Casimir bounds for Mn₆ as a 2×3 grid

All 6 sites are Mn²⁺ (s = 5/2). H = Σ J Sᵢ·Sⱼ over 7 bonds (model values, cm⁻¹):
J = 6 on 1–4, 2–3, 2–5, 3–6, 5–6
J = 2 on 1–2, 4–5
Bound E₀, the lowest of its 46,656 energies, by splitting H into solvable pieces.

Bounds are rounded outwards (lower ones down, upper ones up). Gaps, the slack and its shares come from the printed numbers.

If H is a sum of pieces, E₀ is at least the sum of their lowest eigenvalues. S(A) sums the spins on the sites A, so S(A)² = Σ s(s+1) + 2Σ Sᵢ·Sⱼ. Two such spins of sizes a and b, coupled to c (written a ⊗ b → c), have S(A)·S(B) = [c(c+1) − a(a+1) − b(b+1)]/2. Images are under (1 4)(2 5)(3 6).

Minimizing each bond, E₀ ≥ −2×2×(5/2)×(5/2 + 1) − 5×6×(5/2)×(5/2 + 1) = −297.5. That would need S₂·S(1,3,5) = −3×8.75 = −26.25, below its minimum −21.25.

A star is a site with some of its neighbours. A linear program shares the couplings among stars:
  2 S₁·S(2,4) ≥ −2×(5/2)×(5 + 1) = −30; likewise S₄·S(1,5)
  3 S₂·S(3,5) ≥ −3×(5/2)×(5 + 1) = −45; likewise S₅·S(2,6)
  3 S₃·S(2,6) ≥ −3×(5/2)×(5 + 1) = −45; likewise S₆·S(3,5)
  2 S₁·S₄ ≥ −2×(5/2)×(5/2 + 1) = −17.5
Pairs in several pieces get their full J: 3×2 = 6 on 1–4; 2×3 = 6 on 2–3, 2–5, 3–6 (and pairs equivalent by symmetry). So E₀ ≥ −2×30 − 2×45 − 2×45 − 17.5 = −257.5. Bicliques such as S(1,5)·S(2,4) gain nothing.

Any state's mean energy bounds E₀ from above. A collinear state with 2, 4, 6 down satisfies every bond and gives −5×37.5 − 2×12.5 = −212.5. In a coupled state Sᵢ acts as gᵢS(A) (projection theorem), with g = 1 at first. Joining A to B adds the energy K times the product S(A)·S(B), where K = Σ J gᵢgⱼ over the bonds between them:
  Align S(1,3,5) to 15/2: g = 1/3.
  Align S(2,4,6) to 15/2: g = 1/3.
  S(1,3,5) with S(2,4,6), 15/2 ⊗ 15/2 → 0: product (0 − 63.75 − 63.75)/2 = −63.75, K = 2×2×(1/3)×(1/3) + 5×6×(1/3)×(1/3) = 34/9, energy −1445/6.
So E₀ ≤ −1445/6, with S = 0.

method | certified E₀ | relative gap to −249.14
7 bonds | ≥ −297.50 | 19%
+ 12 stars | ≥ −257.50 | 3.4%
+ 2 bicliques | ≥ −257.50 | 3.4%
+ mixtures of S(A)², S(B)², S(A)·S(B) (<0.1 s) | ≥ −257.50 | 3.4%
SDP, ⟨O†O⟩ ≥ 0 for O linear in the spins (9 moments, <0.1 s) | ≥ −297.51 | 19%
SDP, O quadratic (75 moments, <0.1 s) | ≥ −249.48 | 0.14%
collinear | ≤ −212.50 | 15%
coupled | ≤ −240.83 | 3.3%
diagonalization (blocks ≤ 609, 0.5 s) | −249.15 to −249.14 | 0

Uncertified ⟨Sᵢ·Sⱼ⟩, averaged over images, in the ground state (coupled state in brackets): −5.90 (−7.08) on 1–2, −8.20 (−7.08) on 1–4, −7.33 (−7.08) on 2–3, −7.24 (−7.08) on 2–5, −7.50 (−7.08) on 3–6. The last split's slack, −249.14 + 257.5 = 8.36, divides among its pieces by how far their means in that state (from unrounded correlations) exceed their minima:
piece | mean | minimum | share with images
2 S₁·S(2,4) | −28.2 | −30 | 43%
3 S₂·S(3,5) | −43.7 | −45 | 31%
2 S₁·S₄ | −16.4 | −17.5 | 13%
3 S₃·S(2,6) | −44.48 | −45 | 12%
Rounding makes the shares total 99%.

Diagonalization finds S = 0 for the ground state. It puts other total spins, led by 1, above −245.37, so at least 3.77 cm⁻¹ higher.